Seven strictly correlated electrons in a row of three model atoms

On a continuous line, the density ρ is a sum of normalized peaks, with weights 3 for exp(−|x|), 1 for exp(−|x − 2|) and 3 for exp(−3|x − 4|). Pairs at distance d repel with w = 1/d − 1/√(d² + 16). V is the least mean repulsion of any plan, a joint distribution of the seven positions with density ρ.

Bounds on the repulsion are rounded outwards (lower ones down, upper ones up). Gaps come from the printed numbers.

Let N(x) be the mean number to the left of x. For falling, convex w, Seidl's plan is optimal (Colombo, De Pascale and Di Marino): draw t uniformly from (0, 1), and put the electrons where N(x) = t, t + 1, t + 2, t + 3, t + 4, t + 5 and t + 6. It keeps the count in every interval as steady as whole numbers allow. Here the electrons' territories meet at x = −0.45, 0.32, 1.55, 3.31, 3.90 and 4.16.

To bound its energy, cut t into K equal slices. Since w is convex, a pair's mean repulsion in a slice is at least w at its mean distance (Jensen), and at most the chord of w there, drawn across all distances that the positions' ranges allow (w at the least, if they are unbounded). For K = 5, with the chords from unrounded positions:
t | ranges of the positions | mean positions | repulsion ≥ | ≤
0 to 0.2 | −∞ to −2.06, −0.45 to −0.27, 0.32 to 0.50, 1.55 to 1.85, 3.31 to 3.52, 3.90 to 3.95, 4.16 to 4.24 | −3.0590, −0.3557, 0.4052, 1.7026, 3.4228, 3.9259, 4.2012 | 9.67 | 10.63
0.2 to 0.4 | −2.06 to −1.37, −0.27 to −0.11, 0.50 to 0.71, 1.85 to 2.15, 3.52 to 3.66, 3.95 to 4.00, 4.24 to 4.35 | −1.673, −0.188, 0.601, 2.000, 3.591, 3.976, 4.291 | 10.47 | 11.07
0.4 to 0.6 | −1.37 to −0.96, −0.11 to 0.02, 0.71 to 0.96, 2.15 to 2.52, 3.66 to 3.76, 4.00 to 4.05, 4.35 to 4.49 | −1.1495, −0.0448, 0.8301, 2.3259, 3.7082, 4.0216, 4.4137 | 10.79 | 11.39
0.6 to 0.8 | −0.96 to −0.67, 0.02 to 0.16, 0.96 to 1.24, 2.52 to 2.97, 3.76 to 3.83, 4.05 to 4.10, 4.49 to 4.76 | −0.810, 0.089, 1.095, 2.743, 3.797, 4.072, 4.608 | 10.82 | 11.55
0.8 to 1 | −0.67 to −0.45, 0.16 to 0.32, 1.24 to 1.55, 2.97 to 3.31, 3.83 to 3.90, 4.10 to 4.16, 4.76 to ∞ | −0.557, 0.236, 1.393, 3.152, 3.867, 4.130, 5.238 | 10.17 | 12.20

Averaging over the slices, with the last upper bound standing for V in gap/V:
K | V ≥ | V ≤ | gap/V | time
1 | 9.2 | no bound | – | 0.02 s
2 | 10.0 | 16.7 | 64% | 0.02 s
5 | 10.384 | 11.368 | 9.4% | 0.05 s
20 | 10.475 | 10.557 | 0.78% | 0.2 s
100 | 10.4859 | 10.4914 | 0.052% | 0.9 s
500 | 10.48674 | 10.48711 | 0.0035% | 4 s

The dual certificate is the Kantorovich potential u, whose slope at x is the leftward force from the other electrons when one is at x. With u(−∞) = 0, uncertified and from unrounded positions:
x | ρ | N(x) | the others | u′ | u
−5 | 0.011 | 0.011 | −0.4, 0.3, 1.6, 3.3, 3.9, 4.2 | 0.06 | 0.15
−4 | 0.029 | 0.029 | −0.4, 0.3, 1.6, 3.3, 3.9, 4.2 | 0.12 | 0.23
−3 | 0.078 | 0.078 | −0.4, 0.4, 1.7, 3.4, 3.9, 4.2 | 0.23 | 0.40
−2 | 0.21 | 0.212 | −0.3, 0.5, 1.9, 3.5, 4.0, 4.2 | 0.53 | 0.76
−1 | 0.58 | 0.577 | 0.0, 0.9, 2.5, 3.7, 4.0, 4.5 | 1.34 | 1.62
0 | 1.6 | 1.568 | −1.0, 0.9, 2.5, 3.7, 4.0, 4.5 | 0.49 | 3.23
1 | 0.74 | 2.632 | −0.9, 0.0, 2.6, 3.8, 4.1, 4.5 | −0.71 | 2.47
2 | 0.71 | 3.301 | −1.7, −0.2, 0.6, 3.6, 4.0, 4.3 | 0.04 | 2.15
3 | 0.48 | 3.816 | −0.7, 0.2, 1.3, 3.8, 4.1, 4.8 | 2.04 | 2.93
4 | 4.6 | 5.405 | −1.4, −0.1, 0.7, 2.2, 3.7, 4.3 | −0.72 | 9.69
5 | 0.26 | 6.890 | −0.6, 0.2, 1.4, 3.1, 3.9, 4.1 | −2.42 | 2.11
6 | 0.024 | 6.983 | −0.5, 0.3, 1.5, 3.3, 3.9, 4.2 | −0.64 | 0.85

Moving the peaks, with their shapes fixed (K = 200):
centres | V ≥ | V ≤
0, 1, 2 | 16.0255 | 16.0269
0, 1.5, 3 | 12.4712 | 12.4727
0, 3, 6 | 8.5918 | 8.5938
0, 4, 8 | 7.8093 | 7.8112